The vorticity at which a superconducting ring nucleates in a non-uniform field

The linearized Ginzburg–Landau operator H = (−i∇ − A)² acts on the continuum ring 2/3 < r < 1, with ∂ψ/∂r = 0 at r = 2/3 and ∂ψ/∂r = 0 at r = 1. The field is B = 8 − 16r², in the hole too, plus a line of 2/3 flux quanta at the centre, so A_φ = (2/3)/r + 4r − 4r³. Which angular factor e^(imφ) has the lowest level E, and what is E?

Bounds are rounded outwards (lower ones down, upper ones up). Gaps come from the printed numbers.

The enclosed flux is Φ = 2/3 + 4r² − 4r⁴ quanta, and sector m has the potential (m − Φ)²/r². Since 2/3 ≤ Φ ≤ 5/3, any m < 0 or m > 2 has a higher potential everywhere than the nearer of those two, and can't be lowest. Put r = 2/3 + (1/3)x and call the radial function f(x). For f > 0 obeying the boundary conditions, a sector's lowest level lies within the range of Hf/f (Barta). When its numerator and denominator are expanded in x^j(1 − x)^(n − j), with n the larger degree, Hf/f is a weighted mean of the ratios of their coefficients. Numerical solutions suggest separating the sectors at 0.51.

m = 1: Hf = [−(26244 + 26244x + 6561x²)f″ − (13122 + 6561x)f′ + (2809 + 1696x − 6104x² − 5312x³ + 2152x⁴ + 3712x⁵ + 1504x⁶ + 256x⁷ + 16x⁸)f]/(2916 + 2916x + 729x²), with f′(1) = 0 and f′(0) = 0.
  f = 90 + 4x² − 4x³ + x⁴, f′ = 8x − 12x² + 4x³,
  Hf/f = (42858 + 467568x − 170708x² − 613752x³ + 60313x⁴ + 338944x⁵ + 159112x⁶ + 23968x⁷ − 5240x⁸ − 1280x⁹ + 544x¹⁰ + 192x¹¹ + 16x¹²)/(262440 + 262440x + 77274x² − 5832x⁴ + 729x⁶).
The ratios are 42858/262440 ≈ 0.163, 981864/3411720 ≈ 0.288, 7801168/20285154 ≈ 0.385, 32824168/72943740 ≈ 0.450, 85218115/176681898 ≈ 0.482, 146482392/303683904 ≈ 0.482, 172433844/379806813 ≈ 0.454, 141082776/348250590 ≈ 0.405, 80916948/232343235 ≈ 0.348, 33177600/110000268 ≈ 0.302, 10166148/35080209 ≈ 0.290, 2332800/6766578 ≈ 0.345, 302535/597051 ≈ 0.507, all below 0.51.

m = 0: Hf = [−(26244 + 26244x + 6561x²)f″ − (13122 + 6561x)f′ + (17956 + 4288x − 15824x² − 10496x³ + 1504x⁴ + 3712x⁵ + 1504x⁶ + 256x⁷ + 16x⁸)f]/(2916 + 2916x + 729x²).
  f = 10 + 3x² − 2x³, f′ = 6x − 6x²,
  Hf/f = (22096 + 121612x + 210556x² − 9910x³ − 41008x⁴ + 37280x⁵ + 40544x⁶ + 10688x⁷ − 2752x⁸ − 2240x⁹ − 464x¹⁰ − 32x¹¹)/(29160 + 29160x + 16038x² + 2916x³ − 3645x⁴ − 1458x⁵).
The ratios are 22096/29160 ≈ 0.76, 364668/349920 ≈ 1.04, 2641956/1911438 ≈ 1.38, 11003474/6270858 ≈ 1.75, 29344848/13719051 ≈ 2.14, 52906320/20997387 ≈ 2.52, 66232728/22919031 ≈ 2.89, 58003884/17821863 ≈ 3.25, 35126784/9664353 ≈ 3.63, 14147460/3476601 ≈ 4.07, 3443796/745767 ≈ 4.62, 386370/72171 ≈ 5.35, all above 0.51.

m = 2: Hf = [−(26244 + 26244x + 6561x²)f″ − (13122 + 6561x)f′ + (784 − 896x + 3616x² − 128x³ + 2800x⁴ + 3712x⁵ + 1504x⁶ + 256x⁷ + 16x⁸)f]/(2916 + 2916x + 729x²).
  f = 77 − 2x² + x³ − x⁴ + x⁵, f′ = −4x + 3x² − 4x³ + 5x⁴,
  Hf/f = (165344 − 68992x + 447450x² − 223793x³ − 278826x⁴ + 127351x⁵ + 105568x⁶ + 18832x⁷ − 992x⁸ + 80x⁹ + 2432x¹⁰ + 1264x¹¹ + 240x¹² + 16x¹³)/(224532 + 224532x + 50301x² − 2916x³ − 1458x⁴ + 729x⁵ + 2187x⁶ + 729x⁷).
The ratios are 165344/224532 ≈ 0.74, 2080480/3143448 ≈ 0.66, 12516378/20258181 ≈ 0.62, 47433069/79585659 ≈ 0.60, 125135714/212673357 ≈ 0.59, 240023170/408272076 ≈ 0.59, 340978620/579331197 ≈ 0.59, 360609318/615305160 ≈ 0.59, 282810636/489213675 ≈ 0.58, 162486864/287625492 ≈ 0.56, 66858858/121572414 ≈ 0.55, 18909045/34992729 ≈ 0.54, 3372354/6149844 ≈ 0.55, 295974/498636 ≈ 0.59, all above 0.51.

So the ground state has m = 1. Polynomials fitted to flatten Hf/f about the numerical energies, checked exactly, for it and for m = 2, which lies about 0.210 higher:
degree | E ≥ | E ≤ | m = 2 level ≥ | ≤ | E's gap/splitting | seconds
3 | 0.26 | 0.63 | 0.38 | 1.09 | 1.8 | 0.02
4 | 0.29 | 0.49 | 0.52 | 0.68 | 0.95 | 0.02
6 | 0.3798 | 0.3810 | 0.59025 | 0.59090 | 0.0057 | 0.03
8 | 0.3804399 | 0.3804468 | 0.590553 | 0.590577 | 3.3e-5 | 0.04
11 | 0.380443316 | 0.380443381 | 0.590565084 | 0.590565181 | 3.1e-7 | 0.07

The candidate sectors' lowest levels are about 3.058 (m = 0), 0.3804 (m = 1) and 0.5906 (m = 2).

The lowest sector as B is scaled, with the flux line fixed:
factor | m | lower | upper
0.3 | 1 | 0.0263 | 0.0264
0.55 | 1 | 0.0452 | 0.0453
0.85 | 1 | 0.2258 | 0.2259
1 | 1 | 0.3804 | 0.3805
1.1 | 2 | 0.4957 | 0.4958